The spinless Salpeter equation for a particle of mass 1 in a sum of two powers

In the continuum in three dimensions (ħ = c = 1), H = √(p² + 1) + V(r), with V = r^(2/3) − 0.2/r^(2/3). Bound the lowest level E for ℓ = 0, 1 and 3. Gaps are relative to the kinetic energy, without the rest mass.

Bounds are rounded outwards (lower ones down, upper ones up). Gaps and other percentages come from the printed numbers.

Two local substitutes for the root give lower bounds. One is Herbst's inequality, which in the sector ℓ is |p| ≥ C/r with C = 2Γ(ℓ/2 + 1)²/Γ(ℓ/2 + ½)². It's applied after √(p² + 1) ≥ s|p| + √(1 − s²) for any s in [0, 1]. The other uses that the square root is operator monotone: for any φ(r), 1 + p² ≥ M = 1 + φ′ + (2ℓ + 2)φ/r − φ², so H ≥ V + √M if M ≥ 0. From above, the root lies below each tangent (1 + p² + μ²)/(2μ), which gives a Schrödinger operator, and Ritz's method can take it exactly in momentum space. All bounds are proved in interval arithmetic. Brackets show the gap to the best bound on the other side.

For ℓ = 0, where the kinetic energy is about 0.539 (uncertified):
- With C = 2/π and s = 0.7, V + 0.7C/r ≥ 1.1693, with its minimum at r ≈ 0.66, and the mass adds about 0.7141, so E ≥ 1.883 (90%).
- φ = 0.5/r gives M = 0.25/r² + 1 and E ≥ 1.724 (119%), tightest at r ≈ 0.53.
- φ = 0.1/r + 1.54r e^(−0.5r) gives M = 0.09/r² + 1 + 4.312e^(−0.5r) − 0.77r e^(−0.5r) − 2.3716r²e^(−r) and E ≥ 2.312 (10%), tightest at r ≈ 0.34 and 1.6.
- φ = 0.00004/r + 1.2r e^(−0.5r) + 0.274 gives M = 0.0000399984/r² + 0.54797808/r + 0.924924 + 3.599904e^(−0.5r) − 1.2576r e^(−0.5r) − 1.44r²e^(−r) and E ≥ 2.330 (7.0%), tightest at r ≈ 0.26 and 1.4.
- The best φ solves a Klein–Gordon problem: a validated node count shows 1 + p² ≥ max(2.35 − V, 0)², so E ≥ 2.350 (3.3%).
- The nonrelativistic tangent μ = 1 adds 1 to the level of p²/2 + V, at most 1.5204, so E ≤ 2.521 (32%).
- The tangent μ = 1.53 adds about 1.0918 to the level of p²/3.06 + V, at most 1.3278, so E ≤ 2.420 (13%).
- The radial function e^(−1.3r) has ⟨V⟩ ≈ 0.8358 and ⟨p²⟩ = 1.69, so Jensen's inequality would put its kinetic term below 1.6402. Its momentum density, ∝ p²/(p² + 1.69)⁴, gives about 1.5430, so E ≤ 2.379 (5.4%).
- Polynomials of 4, 6 and 8 terms times e^(−2.5r) give E ≤ 2.36795, 2.36784 and 2.36783 (1.7 s).
So 2.350 ≤ E ≤ 2.36783, a gap of 3.3%. The last Ritz step gained under 0.1% of that.

For ℓ = 1, where the kinetic energy is about 0.671 (uncertified):
- With C = π/2 and s = 0.77, V + 0.77C/r ≥ 1.9534, with its minimum at r ≈ 1.3, and the mass adds about 0.6380, so E ≥ 2.591 (50%).
- φ = 1.5/r gives M = 2.25/r² + 1 and E ≥ 2.549 (56%), tightest at r ≈ 1.3.
- φ = 0.03/r + 1.6r e^(−0.5r) gives M = 0.0891/r² + 1 + 7.904e^(−0.5r) − 0.8r e^(−0.5r) − 2.56r²e^(−r) and E ≥ 2.855 (10%), tightest at r ≈ 1.8.
- φ = 0.16/r + 0.57r e^(−0.5r) + 0.622r e^(−0.2r) gives M = 0.4544/r² + 1 + 2.91096e^(−0.2r) − 0.1244r e^(−0.2r) − 0.386884r²e^(−0.4r) + 2.6676e^(−0.5r) − 0.285r e^(−0.5r) − 0.70908r²e^(−0.7r) − 0.3249r²e^(−r) and E ≥ 2.909 (2.3%), tightest at r ≈ 0.95 and 2.3.
- The best φ gives E ≥ 2.9152 (1.4%).
- The nonrelativistic tangent μ = 1 adds 1 to the level of p²/2 + V, at most 2.12143, so E ≤ 3.1215 (31%).
- The tangent μ = 1.67 adds about 1.13440 to the level of p²/3.34 + V, at most 1.83292, so E ≤ 2.9674 (7.8%).
- The radial function r e^(−1.4r) has ⟨V⟩ ≈ 1.28663 and ⟨p²⟩ = 1.96, so Jensen's inequality would put its kinetic term below 1.72047. Its momentum density, ∝ p⁴/(p² + 1.96)⁶, gives about 1.64999, so E ≤ 2.9367 (3.2%).
- Polynomials of 4, 6 and 8 terms times r e^(−2r) give E ≤ 2.924600, 2.924576 and 2.924575 (1.5 s).
So 2.9152 ≤ E ≤ 2.924575, a gap of 1.4%. The last Ritz step gained under 0.1% of that.

For ℓ = 3, where the kinetic energy is about 0.891 (uncertified):
- With C = 9π/8 and s = 0.84, V + 0.84C/r ≥ 2.9177, with its minimum at r ≈ 2.4, and the mass adds about 0.5426, so E ≥ 3.460 (25%).
- φ = 4/r gives M = 12/r² + 1 and E ≥ 3.435 (28%), tightest at r ≈ 2.3.
- φ = 0.3/r + 0.918r e^(−0.2r) gives M = 2.01/r² + 1 + 7.7112e^(−0.2r) − 0.1836r e^(−0.2r) − 0.842724r²e^(−0.4r) and E ≥ 3.6770 (0.81%), tightest at r ≈ 1.8 and 3.3.
- φ = 0.13/r + 1.6r e^(−0.2r) − 12.118r/(25 + r²) gives M = 0.8931/r² + 1 + 13.984e^(−0.2r) − 0.32r e^(−0.2r) − 2.56r²e^(−0.4r) − 105.91132/(25 + r²) + 38.7776r²e^(−0.2r)/(25 + r²) − 122.609924r²/(25 + r²)² and E ≥ 3.6783 (0.66%), tightest at r ≈ 1.5 and 2.9.
- The best φ gives E ≥ 3.6795 (0.53%).
- The nonrelativistic tangent μ = 1 adds 1 to the level of p²/2 + V, at most 2.97665, so E ≤ 3.9767 (33%).
- The tangent μ = 1.89 adds about 1.20955 to the level of p²/3.78 + V, at most 2.50964, so E ≤ 3.7192 (4.5%).
- The radial function r³ e^(−1.7r) has ⟨V⟩ ≈ 1.77875 and ⟨p²⟩ = 2.89, so Jensen's inequality would put its kinetic term below 1.97231. Its momentum density, ∝ p⁸/(p² + 2.89)¹⁰, gives about 1.91442, so E ≤ 3.6932 (1.5%).
- Polynomials of 4, 6 and 8 terms times r³ e^(−2.5r) give E ≤ 3.684192, 3.684188 and 3.684188 (2.0 s).
So 3.6795 ≤ E ≤ 3.684188, a gap of 0.53%. The last Ritz step gained under 0.1% of that.

The step from ℓ = 0 to ℓ = 1 is therefore between 0.547 and 0.575.